Building the Kantorovich potential of four electrons on 12 sites of a body-centred cubic lattice

A finite lattice model has four electrons, at most one per site. With coordinates in units of 1/√3, the sites are A (1,1,0), B (1,3,0), C (2,0,1), D (0,2,1), E (2,2,1), F (2,4,1), G (1,1,2), H (1,3,2), J (0,0,3), K (2,0,3), L (0,2,3), M (1,1,4). The Coulomb pair energy 36/r is rounded to w = 36, 31, 22, 19, 18, 16, 14, 14, 13 at squared distances r² = 1, 4/3, 8/3, 11/3, 4, 16/3, 19/3, 20/3, 8. The mean occupations are ρ = A 0.55, B 0.15, C 0.6, D 0.15, E 0.3, F 0.3, G 0.25, H 0.35, J 0.2, K 0.55, L 0.45, M 0.15. A plan is a mixture of configurations (lists of occupied sites) with these means, and V is the least mean repulsion of any plan. No quantum state with these occupations has less.

The pair energies are
   B  C  D  E  F  G  H  J  K  L  M
A 31 36 36 36 19 31 22 19 19 19 16
B    19 36 36 36 22 31 14 14 19 14
C       22 31 16 36 19 22 31 18 19
D          31 22 36 36 22 18 31 19
E             31 36 36 18 22 22 19
F                19 36 13 14 18 14
G                   31 36 36 36 31
H                      19 19 36 22
J                         31 31 36
K                            22 36
L                               36

Given any potential u on the sites, call a configuration's repulsion minus its sum of u its net energy. If c is the lowest of the 495 net energies, averaging gives V ≥ c + Σ u_i ρ_i. Start from u = 0. The lowest configuration is AFKL, so V ≥ c = 19 + 19 + 19 + 14 + 18 + 22 = 111.

If every lowest configuration has at most k electrons in a set S, but ρ(S) > k, raising u on S by δ gains δ(ρ(S) − k), until a fuller configuration ties. Each step scans many sets for an S with a large gain. It lists the configurations that are lowest, then one that ties with them soonest and its present net energy.
1. S = EGH has ρ = 0.9 but gets none from AFKL. BCHJ has 1 there, at 124, so δ = 13. Now u = (0, 0, 0, 0, 13, 0, 13, 13, 0, 0, 0, 0), c = 111, V ≥ 122.7.
2. S = ACDEGHL has ρ = 2.65 but gets 2 from AFKL, BCHJ, BCHM. CEHJ has 3 there, at 145 − 13 − 13 = 119, so δ = 8. Now u = (8, 0, 8, 8, 21, 0, 21, 21, 0, 0, 8, 0), c = 95, V ≥ 127.9.
3. S = ABCDEGK has ρ = 2.55 but gets 2 from AFKL, BCHJ, BCHM, CEHJ. AEKL has 3 there, at 140 − 8 − 21 − 8 = 103, so δ = 8. Now u = (16, 8, 16, 16, 29, 0, 29, 21, 0, 8, 8, 0), c = 79, V ≥ 132.3.
4. S = G has ρ = 0.25 but gets none from AEKL, AFKL, BCHJ, BCHM, CEHJ. AGHK has 1 there, at 158 − 16 − 29 − 21 − 8 = 84, so δ = 5. Now u = (16, 8, 16, 16, 29, 0, 34, 21, 0, 8, 8, 0), c = 79, V ≥ 133.55.
5. S = ACDGJL has ρ = 2.2 but gets at most 2 from AEKL, AFKL, AGHK, BCGH, BCHJ, BCHM, CEHJ. ACHJ has 3 there, at 137 − 16 − 16 − 21 = 84, so δ = 5. Now u = (21, 8, 21, 21, 29, 0, 39, 21, 5, 8, 13, 0), c = 69, V ≥ 134.55.
6. S = CK has ρ = 1.15 but gets at most 1 from ACHJ, AEKL, AFGL, AFKL, AGHK, BCGH, BCGL, BCHJ, CEHJ. BCKL has 2 there, at 123 − 8 − 21 − 8 − 13 = 73, so δ = 4. Now u = (21, 8, 25, 21, 29, 0, 39, 21, 5, 12, 13, 0), c = 65, V ≥ 135.15.
7. S = M has ρ = 0.15 but gets none from ACHJ, AEKL, AFKL, AGHK, BCGH, BCGL, BCHJ, BCKL, CDFK, CEHJ. CDEM has 1 there, at 141 − 25 − 21 − 29 = 66, so δ = 1. Now u = (21, 8, 25, 21, 29, 0, 39, 21, 5, 12, 13, 1), c = 65, V ≥ 135.3.
8. S = ABCEFGJKM has ρ = 3.05 but gets 3 from ACHJ, AEKL, AFKL, AGHK, BCGH, BCGL, BCHJ, BCKL, CDEM, CDFK, CDFM, CEHJ. AFGK has 4 there, at 138 − 21 − 39 − 12 = 66, so δ = 1. Now u = (22, 9, 26, 21, 30, 1, 40, 21, 6, 13, 13, 2), c = 62, V ≥ 135.35.

No set is short now, yet the lowest configurations still can't be mixed into ρ. Maximizing over all potentials at once, a linear program, gives u = (22, 8, 27, 20, 30, 1, 40, 21, 5, 13, 13, 2), c = 62 and V ≥ 135.45. Its lowest configurations do yield a plan, which attains that bound:
probability | configuration | repulsion | sum of u
0.2 | AEKL | 36 + 19 + 19 + 22 + 22 + 22 = 140 | 78
0.1 | ACHJ | 36 + 22 + 19 + 19 + 22 + 19 = 137 | 75
0.1 | AGHK | 31 + 22 + 19 + 31 + 36 + 19 = 158 | 96
0.1 | BCKL | 19 + 14 + 19 + 31 + 18 + 22 = 123 | 61
0.1 | CDFM | 22 + 16 + 19 + 22 + 19 + 14 = 112 | 50
0.1 | CEHJ | 31 + 19 + 22 + 36 + 18 + 19 = 145 | 83
0.05 | ACHM | 36 + 22 + 16 + 19 + 19 + 22 = 134 | 72
0.05 | AFGK | 19 + 31 + 19 + 19 + 14 + 36 = 138 | 76
0.05 | AFKL | 19 + 19 + 19 + 14 + 18 + 22 = 111 | 49
0.05 | BCGL | 19 + 22 + 19 + 36 + 18 + 36 = 150 | 88
0.05 | CDFK | 22 + 16 + 31 + 22 + 18 + 14 = 123 | 61
0.05 | CFGL | 16 + 36 + 18 + 19 + 18 + 36 = 143 | 81
Hence V = 0.2·140 + 0.1·137 + 0.1·158 + 0.1·123 + 0.1·112 + 0.1·145 + 0.05·134 + 0.05·138 + 0.05·111 + 0.05·150 + 0.05·123 + 0.05·143 = 135.45, which is 48.11 below the mean field, Σ_{i<j} w_ij ρ_i ρ_j ≈ 183.56. Relative to that 48.11, the gap was 51% initially, 16% after step 2, 3.9% after step 4, 0.62% after step 6 and 0.21% after step 8.

Other starting points would have given:
trial potential | u, rounded | lowest | V ≥ | gap
the Hartree potential Σ_{j≠i} w_ij ρ_j | 89, 93, 88, 107, 108, 76, 123, 97, 90, 82, 86, 94 | BEGM, DEGM | 107.55 | 58%
the Fermi–Amaldi potential, 3/4 of Σ_{j≠i} w_ij ρ_j | 67, 70, 66, 80, 81, 57, 92, 72, 68, 61, 65, 70 | CDFM | 114.45 | 44%
the potential of ρ less the one unit of charge nearest the site (its own first) | 73, 63, 74, 76, 83, 52, 96, 73, 64, 66, 66, 63 | BCGM, CDEM | 128.7 | 14%